The order of the levels of a donor with a Gaussian central cell

In the continuum in three dimensions, H = −½∇² + V(r) in atomic units, with V(r) = −1/r − 2e^(−r²). A level's label starts with its number of radial nodes plus ℓ + 1. In what order do the lowest levels come, and how short a proof does each step have?

Bounds are rounded outwards (lower ones down, upper ones up), and each staircase's heights away from the curve that it bounds, sometimes with an extra margin. Gaps between levels come from the printed numbers.

At a fixed energy ε, w = √r times the radial function obeys w″ = Qw in the variable ln r, with Q = (ℓ + ½)² + 2r²(V − ε). By Sturm's theorem its zeros count the sector's levels below ε, and raising Q can only remove zeros. So a staircase above Q can prove that one level is below ε, and a staircase below Q that the next is above. The table lists consecutive levels from a validated integration, with the running number of states, not counting spin. It then gives the gap to the next level, between the middles of their intervals and relative to the lower one's binding energy, a separating ε, and the fewest steps found for the two staircases, with at most 60 each and round radii.

level | E between | states | gap | ε | steps
1s | −1.314 and −1.313 | 1 | 87% | −0.5 | 5 + 4
2s | −0.1683 and −0.1682 | 2 | 6.5% | – | none found
2p | −0.1574 and −0.1573 | 5 | 57% | −0.11 | 5 + 6
3s | −0.06709 and −0.06708 | 6 | 3.1% | – | none found
3p | −0.06501 and −0.06500 | 9 | 14% | −0.06 | 27 + 8
3d | −0.05566 and −0.05565 | 14 | 35% | −0.05 | 10 + 9
4s | −0.035902 and −0.035901 | 15 | 2.1% | – | none found
4p | −0.035151 and −0.035150 | 18 | 11% | −0.033 | 44 + 23
4d | −0.03131 and −0.03130 | 23 | – | – | –

Two of these pairs of staircases are written out below. On a step of height ±k², let a be k times its length in ln r. Then y = w′/w becomes k(y + k tanh a)/(k + y tanh a) for +k², and k(y − k tan a)/(k + y tan a) for −k². A finite first step starts w at y = k, and the last step adds a zero if it's entered with y < −k. A wall is an infinitely high step, which starts w at zero or ends the count. Each row gives the radius where a step ends, its height (proved in interval arithmetic), a, the new y and the zeros so far. The proof itself uses unrounded a and y.

For 3p < −0.06, Q = 2.25 − 2r + 0.12r² − 4r²e^(−r²), and a staircase above Q must give at least two zeros:
r | height | a | y | zeros
0.28 | 2.26 | – | 1.503 | 0
0.42 | 1.41 | 0.4815 | 1.299 | 0
0.52 | 0.84 | 0.1957 | 1.159 | 0
0.61 | 0.42 | 0.1035 | 1.035 | 0
0.72 | 0.05 | 0.03707 | 0.8904 | 0
0.82 | −0.36 | 0.07803 | 0.7558 | 0
0.92 | −0.68 | 0.09489 | 0.6229 | 0
1.05 | −0.94 | 0.1281 | 0.4599 | 0
1.2 | −1.18 | 0.1451 | 0.2837 | 0
1.45 | −1.34 | 0.2191 | 0.02464 | 0
2.1 | −1.42 | 0.4414 | −0.5331 | 0
2.4 | −1.63 | 0.1705 | −0.8112 | 0
2.8 | −1.93 | 0.2142 | −1.275 | 0
3.3 | −2.42 | 0.2556 | −2.140 | 0
5.6 | −3.04 | 0.9221 | 7.172 | 1
6.8 | −5.18 | 0.4419 | 2.447 | 1
9.9 | −5.78 | 0.9030 | −0.2626 | 1
11 | −5.22 | 0.2407 | −0.8474 | 1
12 | −4.46 | 0.1838 | −1.340 | 1
13 | −3.46 | 0.1489 | −1.815 | 1
14 | −2.22 | 0.1104 | −2.289 | 1
15.5 | 0.09 | 0.03053 | −2.972 | 1
17 | 2.94 | 0.1584 | −3.714 | 1
19 | 7.58 | 0.3062 | −4.833 | 1
22 | 16.34 | 0.5926 | −7.370 | 1
29 | 45.18 | 1.857 | 21.87 | 2
∞ | wall | – | – | 2

For 3d > −0.06, Q = 6.25 − 2r + 0.12r² − 4r²e^(−r²), and a staircase below Q must give no zeros:
r | height | a | y | zeros
2.75 | 1.64 | – | 1.281 | 0
3.8 | 0.38 | 0.1994 | 0.9951 | 0
4.9 | −0.67 | 0.2081 | 0.6543 | 0
6.1 | −1.49 | 0.2674 | 0.2790 | 0
12 | −2.09 | 0.9782 | −1.452 | 0
14.5 | −0.48 | 0.1311 | −2.133 | 0
18 | 2.47 | 0.3398 | −2.911 | 0
∞ | 9.12 | – | k ≈ 3.020 | 0

For 3d < −0.05, Q = 6.25 − 2r + 0.1r² − 4r²e^(−r²), and a staircase above Q must give at least one zero:
r | height | a | y | zeros
1.35 | 6.26 | – | 2.502 | 0
3.6 | 2.56 | 1.569 | 1.631 | 0
4.8 | 0.35 | 0.1702 | 1.182 | 0
6.1 | −1.04 | 0.2444 | 0.7193 | 0
7.5 | −2.22 | 0.3078 | 0.2129 | 0
12.5 | −3.12 | 0.9023 | −1.756 | 0
15 | −1.24 | 0.2030 | −2.939 | 0
18.5 | 3.48 | 0.3912 | −5.429 | 0
26.5 | 23.48 | 1.741 | 16.29 | 1
∞ | wall | – | – | 1

For 4s > −0.05, Q = 0.25 − 2r + 0.1r² − 4r²e^(−r²), and a staircase below Q must give at most three zeros:
r | height | a | y | zeros
0.078 | 0.07 | – | 0.2646 | 0
0.185 | −0.25 | 0.4318 | 0.02746 | 0
0.33 | −0.79 | 0.5144 | −0.4667 | 0
0.53 | −1.64 | 0.6067 | −1.815 | 0
2.15 | −3.77 | 2.719 | −0.6628 | 1
3.1 | −5 | 0.8183 | −4.464 | 1
17.5 | −9.76 | 5.407 | −0.2636 | 3
22 | −4.13 | 0.4651 | −1.373 | 3
∞ | 4.64 | – | k ≈ 2.154 | 3